14 bosons in a tilted double well with attraction: bounds from sums of squares

14 bosons share two modes, with hopping 10, energy offset 8 and on-site interaction U = −1. S_z is half the population difference, and a constant is dropped. On the 15 states of S = 7, with [S_x, S_y] = iS_z,
H = −S_z² − 20 S_x + 8 S_z.
Bound the lowest eigenvalue E.

Bounds are rounded outwards (lower ones down, upper ones up). Gaps and percentages come from the printed numbers, unless stated otherwise.

A coherent state along the unit vector n has ⟨S_x²⟩ = 45.5 n_x² + 3.5, so ⟨H⟩ = −45.5 n_z² − 140 n_x + 56 n_z − 3.5. At n = (√0.6031, 0, −0.63), E ≤ −165.562. At the unrounded minimum the curvatures of ⟨H⟩/S are 17.86 and 25.72, so harmonic fluctuations would lower its −165.5624 by (√25.72 − √17.86)²/4, to −165.7411 (uncertified). With m the projection on the unrounded best n, the states m = 6 and 5 lie 21.8 and 43.4 above m = 7, and |⟨7|H|5⟩| ≈ 2.88. Mixing m ≥ 5 gives E ≤ −165.7544, m ≥ 3 gives E ≤ −165.7599 and m ≥ −1 gives E ≤ −165.7601.

Berezin–Lieb. H is an integral over coherent-state projectors, which resolve the identity, of a function found by S_x → 8 n_x and S_x² → 8·8.5 n_x² − 4. So E is at least that function's minimum on the sphere. The function is −68 n_z² − 160 n_x + 64 n_z + 4. Adding 113.56 (n² − 1) and completing squares, E ≥ 4 − 113.56 − 80²/113.56 − 32²/45.56 ≥ −188.394.

Real squares. Adding 1.8 times the Casimir S_x² + S_y² + S_z² = 56 gives H + 100.8 = 1.8 S_x² + 1.8 S_y² + 0.8 S_z² − 20 S_x + 8 S_z. Completing each square, E ≥ −100.8 − 10²/1.8 − 4²/0.8 ≥ −176.356. Equality would need the sharp values S_x ≈ 5.56, S_y = 0 and S_z = −5, against ΔS_y ΔS_z ≥ |⟨S_x⟩|/2 ≈ 2.78.

Complex squares are positive too, and bring in the commutators:
A = 1.761 S_x − 1.358 iS_y − 9.6315, A†A = 3.101121 S_x² + 1.844164 S_y² − 33.922143 S_x + 2.391438 S_z + 92.76579225,
B = 0.761 S_z − 0.737 iS_y + 3.321, B†B = 0.543169 S_y² + 0.579121 S_z² − 0.560857 S_x + 5.054562 S_z + 11.029041.
With 1.761 times the Casimir,
H + 98.616 = 1.761 S_x² + 1.761 S_y² + 0.761 S_z² − 20 S_x + 8 S_z = A†A/1.761 + B†B/0.761 + r S_y² − 9.6315²/1.761 − 3.321²/0.761,
where r = 1.761 − 1.358²/1.761 − 0.737²/0.761 ≈ 1.8×10⁻⁵ > 0. So E ≥ −98.616 − 9.6315²/1.761 − 3.321²/0.761 ≥ −165.787.

Diagonalization gives E ≤ −165.760137, which is about 0.198 below the best coherent state's −165.5624. Gaps are shares of that 0.198. The ground state's unrounded moments give ⟨A†A/1.761⟩ ≈ 0.014, ⟨B†B/0.761⟩ ≈ 0.013 and ⟨r S_y²⟩ ≈ 5.1×10⁻⁵. The harmonic estimate is too high by 9.6%. The best sums of squares of polynomials of degree d in the spin give these bounds, beside the (uncertified) moments of their dual solutions. Each row has its own certificate, which isn't printed, so d = 1 can beat the rounded squares above.
d | operators | E ≥ | gap | ⟨S_x²⟩ | ⟨S_y²⟩ | ⟨S_z²⟩ | ⟨S_x⟩ | ⟨S_z⟩ | time
1 | 4 | −165.786614 | 13% | 31.55 | 2.82 | 21.62 | 5.47 | −4.36 | 20 ms
2 | 9 | −165.760138 | 0.00051% | 31.48 | 2.90 | 21.62 | 5.46 | −4.36 | 60 ms
exact | – | −165.760138 | – | 31.48 | 2.90 | 21.62 | 5.46 | −4.36 | –

For other spins, with the linear terms multiplied by S/7, the energy, that scale and each method's gap are below. The row S = 7 uses the figures above, and the others unrounded ones.
S | E ≤ | scale | Berezin–Lieb | real squares | d = 1 | d = 2
7/2 | −42.034 | 0.103 | 11314% | 5000% | 31% | ≤0.01%
7 | −165.760 | 0.198 | 11431% | 5351% | 13% | 0.00051%
14 | −658.448 | 0.384 | 11643% | 5610% | 6.2% | ≤0.01%
28 | −2624.783 | 0.755 | 11773% | 5755% | 3.0% | ≤0.01%